Building the Kantorovich potential of three electrons on 10 sites of a Lieb lattice

A finite lattice model has three electrons, at most one per site. The sites are A (2,0), B (4,0), C (0,1), D (1,1), E (2,1), F (3,1), G (5,1), H (0,2), J (2,2), K (2,3):

      A   B
  C D E F   G
  H   J
      K

The screened pair energy 200 exp(−r/2)/r is rounded to w = 121, 70, 37, 29, 17, 15, 13, 9, 7, 6, 5, 3, 3 at squared distances r² = 1, 2, 4, 5, 8, 9, 10, 13, 16, 17, 20, 25, 26. The mean occupations are ρ = A 0.4, B 0.1, C 0.1, D 0.4, E 0.6, F 0.5, G 0.1, H 0.1, J 0.5, K 0.2. A plan is a mixture of configurations (lists of occupied sites) with these means, and V is the least mean repulsion of any plan. No quantum state with these occupations has less.

The pair energies are
   B  C   D   E   F  G   H   J   K
A 37 29  70 121  70 13  17  37  15
B     6  13  29  70 70   5  17   9
C       121  37  15  3 121  29  17
D           121  37  7  70  70  29
E               121 15  29 121  37
F                   37  13  70  29
G                        3  13   9
H                           37  29
J                              121

Given any potential u on the sites, call a configuration's repulsion minus its sum of u its net energy. If c is the lowest of the 120 net energies, averaging gives V ≥ c + Σ u_i ρ_i. Start from the Hartree potential Σ_{j≠i} w_ij ρ_j, rounded: u = A 167, B 91, C 121, D 181, E 236, F 170, G 51, H 96, J 184, K 121. The lowest is CEK, with c = 91 − 121 − 236 − 121 = −387, so V ≥ −387 + 517.9 = 130.9.

If every lowest configuration has at most k electrons in a set S, but ρ(S) > k, raising u on S by δ gains δ(ρ(S) − k), until a fuller configuration ties. Each step scans many sets for an S with a large gain. It lists the configurations that are lowest, then one that ties with them soonest and its present net energy.
1. S = AEFG has ρ = 1.6 but gets 1 from CEK. CEF has 2 there, at 173 − 121 − 236 − 170 = −354, so δ = 33. Now u = (200, 91, 121, 181, 269, 203, 84, 96, 184, 121), c = −420, V ≥ 150.7.
2. S = DEJ has ρ = 1.5 but gets 1 from CEF, CEK. DEG has 2 there, at 143 − 181 − 269 − 84 = −391, so δ = 29. Now u = (200, 91, 121, 210, 298, 203, 84, 96, 213, 121), c = −449, V ≥ 165.2.
3. S = BH has ρ = 0.2 but gets none from CEF, CEK, DEG, DFJ. BCE has 1 there, at 72 − 91 − 121 − 298 = −438, so δ = 11. Now u = (200, 102, 121, 210, 298, 203, 84, 107, 213, 121), c = −449, V ≥ 167.4.
4. S = AEHJ has ρ = 1.6 but gets 1 from BCE, CEF, CEK, DEG, DFJ. ADJ has 2 there, at 177 − 200 − 210 − 213 = −446, so δ = 3. Now u = (203, 102, 121, 210, 301, 203, 84, 110, 216, 121), c = −452, V ≥ 169.2.
5. S = ABFG has ρ = 1.1 but gets at most 1 from ADJ, AEK, BCE, BEJ, CEF, CEK, DEG, DFJ, EGJ. AFJ has 2 there, at 177 − 203 − 203 − 216 = −445, so δ = 7. Now u = (210, 109, 121, 210, 301, 210, 91, 110, 216, 121), c = −459, V ≥ 169.9.
6. S = H has ρ = 0.1 but gets none from ADJ, AEK, AFJ, BCE, BEJ, CEF, DEG, DFJ, EGJ. EFH has 1 there, at 163 − 301 − 210 − 110 = −458, so δ = 1. Now u = (210, 109, 121, 210, 301, 210, 91, 111, 216, 121), c = −459, V ≥ 170.

The lowest configurations can now be mixed into ρ, and such a plan attains the bound:
probability | configuration | repulsion | sum of u
0.2 | AEK | 121 + 15 + 37 = 173 | 632
0.2 | DFJ | 37 + 70 + 70 = 177 | 636
0.1 | ADJ | 70 + 37 + 70 = 177 | 636
0.1 | AFJ | 70 + 37 + 70 = 177 | 636
0.1 | BEJ | 29 + 17 + 121 = 167 | 626
0.1 | CEF | 37 + 15 + 121 = 173 | 632
0.1 | DEG | 121 + 7 + 15 = 143 | 602
0.1 | EFH | 121 + 29 + 13 = 163 | 622
Hence V = 0.2·173 + 0.2·177 + 0.1·177 + 0.1·177 + 0.1·167 + 0.1·173 + 0.1·143 + 0.1·163 = 170, which is 88.93 below the mean field, Σ_{i<j} w_ij ρ_i ρ_j = 258.93. Relative to that 88.93, the gap was 44% initially, 22% after step 1, 2.9% after step 3 and 0.11% after step 5.

A state with this density exceeds V by its mean net energy above c. The next configurations are BEH (1 above), CEG (1 above), BDE (2 above), BEK (3 above), EGH (3 above) and AEH (4 above). So any state with this density, quantum or classical, whose repulsion is at most 170.1 has at least 90% of its probability on the ten lowest ones.